Torsional levels of 2-phenylthiophene

Let φ be the S–C–C–C dihedral angle of 2-phenylthiophene (SMILES c1ccc(-c2cccs2)cc1). In cm⁻¹, on 2π-periodic functions,

H = −F d²/dφ² + V, F = 0.368, V = 299 − 323 cos 2φ + 202 cos 4φ + 31 cos 6φ + 7 cos 8φ.

V was fitted to MP2/def2-TZVP energies along a relaxed scan (rms error 2 cm⁻¹), and F to the inverse reduced moment of inertia; the rounded numbers define H. Let E₀ < E₁ < … be the levels whose states are even in φ and have period π. Bound the ground level E₀ and the spacings above it, and find what they prove about the shape of 2-phenylthiophene. All claims are about this model, not about experiment.

Bounds, including derived ones, the tabulated min U and any figure marked "at least" or "at most", are rounded outwards (lower ones down, upper ones up). Percentages come from the printed numbers.

Between 0° and 90°, V peaks at 0° (216.0) and 90° (800.0). The well at 31° has V = 0.845 and V″ = 3722.69, so its harmonic quantum is √(2·0.368·3722.69) = 52.344 and its harmonic ground level 27.017.

For any S(φ), Barta's inequality with exp S gives E₀ ≥ min U, where U = V − 0.368(S″ + S′²). A cosine series S makes U a polynomial in cos 2φ, whose minimum is checked by Sturm's theorem.

S = 8.4 cos 2φ − 4.39 cos 4φ gives U ≈ 190.33 − 202.07 cos 2φ + 228.08 cos 4φ − 77.56 cos 6φ + 63.74 cos 8φ, with the minima 20.95 at 30° and 21.01 at 51°.

S = 3.413 cos 2φ − 2.108 cos 4φ − 1.173 cos 6φ gives a U with the minima 25.11 at 27° and 25.12 at 37°.

S = 8.854 cos 2φ − 5.6907 cos 4φ + 0.262 cos 6φ − 0.4259 cos 8φ gives a U with the minima 25.792 at 26°, 25.790 at 36° and 25.809 at 61°.

cosines in S | best min U found | distance to the upper bound 26.469376, relative to the zero-point energy 25.6 | time
1 | 0.8 | 100% | 60 ms
2 | 20.9 | 22% | 100 ms
3 | 25.1 | 5.3% | 100 ms
4 | 25.79 | 2.7% | 200 ms
6 | 26.33 | 0.54% | 300 ms
8 | 26.436 | 0.13% | 500 ms
12 | 26.4652 | 0.016% | 1.0 s

Excited levels need another argument. Keep cos mφ for even m ≤ M. Within the omitted waves H ≥ 0.368m², and only the first 4 of them couple back, so a finite matrix bounds every level from below. That floor passes E₁ only from m ≈ √(76.48/0.368) = 14.4. The upper ends are Ritz values, and the results after this table use M = 48.

M | E₀ | E₁ | time
8 | [−70, 42] | [1, 152] | 6 ms
16 | [2, 28] | [35, 81] | 7 ms
24 | [26.4665, 26.4739] | [75.81, 76.68] | 10 ms
32 | [26.469335, 26.469431] | [76.47655, 76.47695] | 10 ms
40 | [26.469375, 26.469376] | [76.476746, 76.476748] | 20 ms
48 | [26.469375, 26.469376] | [76.476746, 76.476747] | 20 ms

In this table Barta's bound with 4 cosines is passed at M = 24. The lowest harmonic level, 27.017, is too high by at least 0.54.

With E₁ in [76.476746, 76.476747], the spacing E₁ − E₀ is 50.007 to 50.008. The same truncation works in the other sectors, where the bounds are subtracted before rounding. Among sin mφ with even m, the lowest level is 1.5668×10⁻⁵ to 1.5670×10⁻⁵ above E₀. Among cos mφ with odd m, the lowest level is at most 5×10⁻¹⁰ above E₀. Among sin mφ with odd m, the lowest level is 1.5668×10⁻⁵ to 1.5670×10⁻⁵ above E₀. E₀ is about 189.5 below the lowest peak, at 0°.

Gaps and ratios use the printed bounds unless stated. Intermediate decimals and uncertified values are each rounded from full precision.